TM gap above band 3 of a hexagonal photonic crystal of round rods, with plane group p3

Light in the plane of an infinite crystal obeys −∇²E = (2πν)² εE, for the field perpendicular to the plane, where ν is 1 over the vacuum wavelength. The cell is spanned by two unit vectors 120° apart. With centres in fractional coordinates, ε = 12 in discs of radius 0.11 centred at (0.35, 0.3), (0.7, 0.05) and (0.95, 0.65); ε = 12 in a disc of radius 0.05 centred at (1/3, 2/3); and ε = 1 elsewhere. Bound max ν₃(k) and min ν₄(k) over the Brillouin zone.

Bounds, including that on |k|, are rounded outwards (lower ones down, upper ones up). So are the percentages that bound gap/midgap, which come from the printed bounds on ν.

Wave vectors are listed in the reciprocal basis, so exp(2πi G·r) is periodic for integers G = (h, j), and |G|² = (4/3)[h² + hj + j²]. The discs fill f = 3×π×0.11²/(√3/2) ≈ 0.1317 and π×0.05²/(√3/2) ≈ 0.009069 of the cell. So ε has mean 2.548 and Fourier coefficients 11 × Σ f F S, where F = 2J₁(x)/x at x = 2π|G| × radius, and S is the mean of exp(−2πi G·r) over the centres. These are the first few, with each entry calculated from unrounded values:

G | G² | x | F | S | coefficient
(1, 0) | 4/3 | 0.80, 0.36 | 0.922, 0.984 | 0.018 + 0.150i, −0.5 − 0.866i | −0.025 + 0.116i
(1, 1) | 4 | 1.38, 0.63 | 0.779, 0.951 | −0.466 + 0.799i, 1 | −0.431 + 0.902i
(2, 0) | 16/3 | 1.60, 0.73 | 0.714, 0.936 | −0.103 + 0.317i, −0.5 + 0.866i | −0.153 + 0.409i
(1, 2) | 28/3 | 2.11, 0.96 | 0.537, 0.889 | 0.420 + 0.087i, −0.5 + 0.866i | 0.282 + 0.144i
(2, 1) | 28/3 | 2.11, 0.96 | 0.537, 0.889 | −0.301, −0.5 − 0.866i | −0.278 − 0.077i
(3, 0) | 12 | 2.39, 1.09 | 0.436, 0.859 | 0.783 − 0.029i, 1 | 0.579 − 0.018i
(2, 2) | 16 | 2.76, 1.26 | 0.305, 0.815 | −0.333 − 0.634i, 1 | −0.066 − 0.280i

Write [g] for a function's matrix in the kept plane waves. Ritz's method, with [ε], gives upper bounds. By Cauchy–Schwarz, multiplication by a positive g is at least the operator that is [1/g]⁻¹ on those waves and 0 on the rest. Apply that to g = c − ε, with a constant c > 12. The omitted waves then decouple and see ε = c. So replacing [ε] by c − [1/g]⁻¹ gives lower bounds, so long as each omitted wave has |k + G|² ≥ cν².

Symmetry and time reversal leave 1/6 of the zone, a triangle with corners Γ = (0, 0), K′ = (2/3, −1/3) and K = (1/3, 1/3). There |k| ≤ 0.667, so c = (least omitted |G| − 0.667)²/0.79², rounded down, serves up to ν = 0.79. Where a coarse search puts the edges:

waves | next G² | c | ν₃ at Γ | ν₄ at M = (1/2, 0) | time
13 | 16/3 | 4.32 | ≤ 0.531, no lower bound | ≤ 0.749, no lower bound | 4 ms
43 | 52/3 | 19.5 | [0.465, 0.493] | [0.624, 0.718] | 25 ms
121 | 48 | 62.8 | [0.4862, 0.4905] | [0.690, 0.701] | 66 ms
349 | 388/3 | 183 | [0.48927, 0.49002] | [0.6962, 0.6978] | 0.9 s

With 349 waves, the symmetry points and corners have:

k | vacuum ν² | ν₃ | ν₄
Γ | 0, 4/3 (×6) | [0.489, 0.491] | [0.732, 0.735]
M = (1/2, 0) | 1/3 (×2), 1 (×2) | [0.467, 0.469] | [0.696, 0.698]
K′ | 4/9 (×3), 16/9 (×3) | [0.393, 0.395] | [0.701, 0.704]

The quadratic form is convex in k. So on a triangle, the top Ritz value in the centre's three lowest states is greatest at a corner, and bounds ν₃ from above. Five triangles give ν₃ ≤ 0.5128:

corners | its ν there
Γ, (1/3, −1/6), (1/6, 1/6) | 0.5128, 0.4846, 0.4846
(1/6, 1/6), (1/3, −1/6), (1/3, 1/12) | 0.4760, 0.4925, 0.4692
(1/6, 1/6), (1/3, 1/12), K | 0.4714, 0.4747, 0.4058
(1/3, −1/6), (1/2, 0), K | 0.5081, 0.4718, 0.4544
(1/3, −1/6), K′, (1/2, 0) | 0.4786, 0.4089, 0.4930

For ν₄, take the lower-bound form, replace it by its tangent in k at the centre, and add a large penalty, of rank three, on its own three lowest states there. The least eigenvalue is then at most ν₄², and concave in k, so it's least at a corner. Five triangles give ν₄ ≥ 0.6638:

corners | its ν there
Γ, (1/3, −1/6), (1/6, 1/6) | 0.7203, 0.6910, 0.6908
(1/6, 1/6), (1/3, −1/6), K | 0.7028, 0.6638, 0.6660
(1/3, −1/6), (1/2, 0), (1/3, 1/12) | 0.6906, 0.6884, 0.6930
(1/3, −1/6), K′, (1/2, 0) | 0.6938, 0.6875, 0.6765
(1/3, 1/12), (1/2, 0), K | 0.6956, 0.6837, 0.6852

Now bisect the worst cell repeatedly, each half keeping its parent's bound if that is better.

triangles | max ν₃ ≤ | min ν₄ ≥ | gap/midgap ≥ | time
1 + 1 | 0.5772 | 0.6266 | 8.2% | 0.4 s
5 + 5 | 0.5128 | 0.6638 | 25.6% | 2.3 s
20 + 20 | 0.4904 | 0.6908 | 33.9% | 8.8 s
80 + 80 | 0.4901 | 0.6961 | 34.7% | 38 s

So 0.4901 < ν < 0.6961 has no TM mode. Conversely ν₃ ≥ 0.48927 at Γ and ν₄ ≤ 0.6978 at M = (1/2, 0), which encloses both edges and limits the ratio to 35.2%. Before rounding, the cutoff's uncertainty in those two levels makes up nearly all of the enclosures' combined width. Those two Ritz states hold 92% and 68% of their electric energy where ε = 12.

TE modes fill this gap: band 1 runs from 0 at Γ to above 0.563 at K′ and band 2 runs from below 0.513 at M = (1/2, 0) to above 0.789 at Γ.

With 151 waves and other sizes:

radius | max ν₃ | min ν₄
0.095, 0.035 | [0.526, 0.534] | [0.777, 0.796]
0.105, 0.045 | [0.498, 0.504] | [0.716, 0.730]
0.115, 0.055 | [0.474, 0.479] | [0.661, 0.671]
0.125, 0.065 | [0.453, 0.457] | [0.612, 0.621]

Raising ε anywhere lowers every frequency, so 0.534 < ν < 0.612 stays free of TM modes even if each radius errs independently by up to 0.015.